A ±J spin glass on the square lattice, repeating every 30 sites

The infinite square lattice consists of the integer points (x, y), with metric R² = x² + y². Spins σ = ±1 have H = −Σ J σσ′, with bonds on the pairs at R² = 1. The couplings have periods (6,0) and (0,5). Counting x from 0 along each row, the rows y = 0 to 4 of a cell are abcdef, ghijkl, mnopqr, stuvwx, yzABCD. Two letters name a bond, which may cross into the next cell. Unless listed, J = 1.

Sample 1: J = −1 on af, nt, op, pq, st, xD, yD, zA, BC.
Sample 2: J = −1 on dB, ek, hi, mr, vw, xD, yD, zA.
Sample 3: J = −1 on ab, af, ag, ay, bz, cd, cA, dB, kl, kq, qr, vw, yD, CD.
Sample 4: J = −1 on bh, ci, de, ef, ek, eC, fD, hn, kl, rx, sy, tu, uA, vw, xD, zA, CD.

Bound each sample's ground-state energy per cell, E₀, over all configurations of the infinite lattice.

Per cell, E = −S + 2W, where S is the sum of the strengths |J|, and W is that sum over the broken (positive) terms. A loop with a negative product of J is frustrated: it must break a bond. If such loops are weighted so that those through each term add to at most its strength, their total weight is at most W. Those tried here repeat no letter, and loops must close in the infinite lattice.

Sample 1 has S = 60. Its shortest candidates have 4 terms (aflg, bcAz, deCB, ijpo, jkqp, nout, opvu, pqwv, stzy, tuAz, vwCB, wxDC), and the best weights give W ≥ 8. Breaking af, bc, de, op, pq, st, tu, wC in every cell would pay for these, but gives aglfDy no break. Allowing up to 6, 8 terms (38, 152 candidates) gives 25/3, 9.
The certificate puts weight 1 on bcAz, deCB, ijpo, nout, pqwv, stzy, wxDC, aglkefDy, abhgmrlf. So E₀ ≥ −60 + 2·9 = −42.
Setting σ = +1 on the whole cell breaks af, nt, op, pq, st, xD, yD, zA, BC, so W = 9 and E₀ = −42. The shortest loops proved 89% of W. A ground state can break terms with spare strength only at zero density, and here these are cd, ci, dj, hi, hn, jk, kq, mn, ms, qr, rx, sx, uv, uA, vB, AB.

Sample 2 has S = 60. Its shortest candidates have 4 terms (afDy, bcAz, bcih, cdBA, deCB, dekj, eflk, glrm, hion, mrxs, pqwv, tuAz, vwCB, wxDC), and the best weights give W ≥ 8.
The certificate puts weight 1 on afDy, deCB, eflk, glrm, hion, pqwv, tuAz, wxDC. So E₀ ≥ −60 + 2·8 = −44.
Setting σ = +1 on the whole cell breaks dB, ek, hi, mr, vw, xD, yD, zA, so W = 8 and E₀ = −44.

Sample 3 has S = 60. Its shortest candidates have 4 terms (abzy, afDy, cdBA, cdji, deCB, efDC, eflk, jkqp, klrq, pqwv, qrxw, sxDy, vwCB, wxDC), and the best weights give W ≥ 7.
The certificate puts weight 1 on abzy, cdji, eflk, jkqp, qrxw, sxDy, vwCB. So E₀ ≥ −60 + 2·7 = −46.
Setting σ = +1 only on a, f, l, q, r, w, x, C, and reversing all spins with each step of (6,0) or (0,5), breaks ay, cd, ef, pq, qr, xD, BC, so W = 7 and E₀ = −46.

Sample 4 has S = 60. Its shortest candidates have 4 terms (abhg, afDy, bcAz, cdji, eflk, ghnm, hion, klrq, mrxs, nout, pqwv, qrxw, stzy, tuAz, uvBA, vwCB), and the best weights give W ≥ 10.
The certificate puts weight 1 on abhg, afDy, bcAz, cdji, eflk, hion, mrxs, pqwv, stzy, uvBA. So E₀ ≥ −60 + 2·10 = −40.
Setting σ = −1 only on a, b, e, g, m, n, s, t, y, z, D, and reversing all spins with each step of (6,0), breaks bc, ci, gh, kl, no, rx, sy, uA, vw, yD, so W = 10 and E₀ = −40. Strength is spare on de, dB, eC, gl, gm, jk, jp, kq, lr, mn, nt, op, ou, qr, tu, wx, wC, xD, BC, CD.

All this took 0.4 s, with the cell's loops already listed.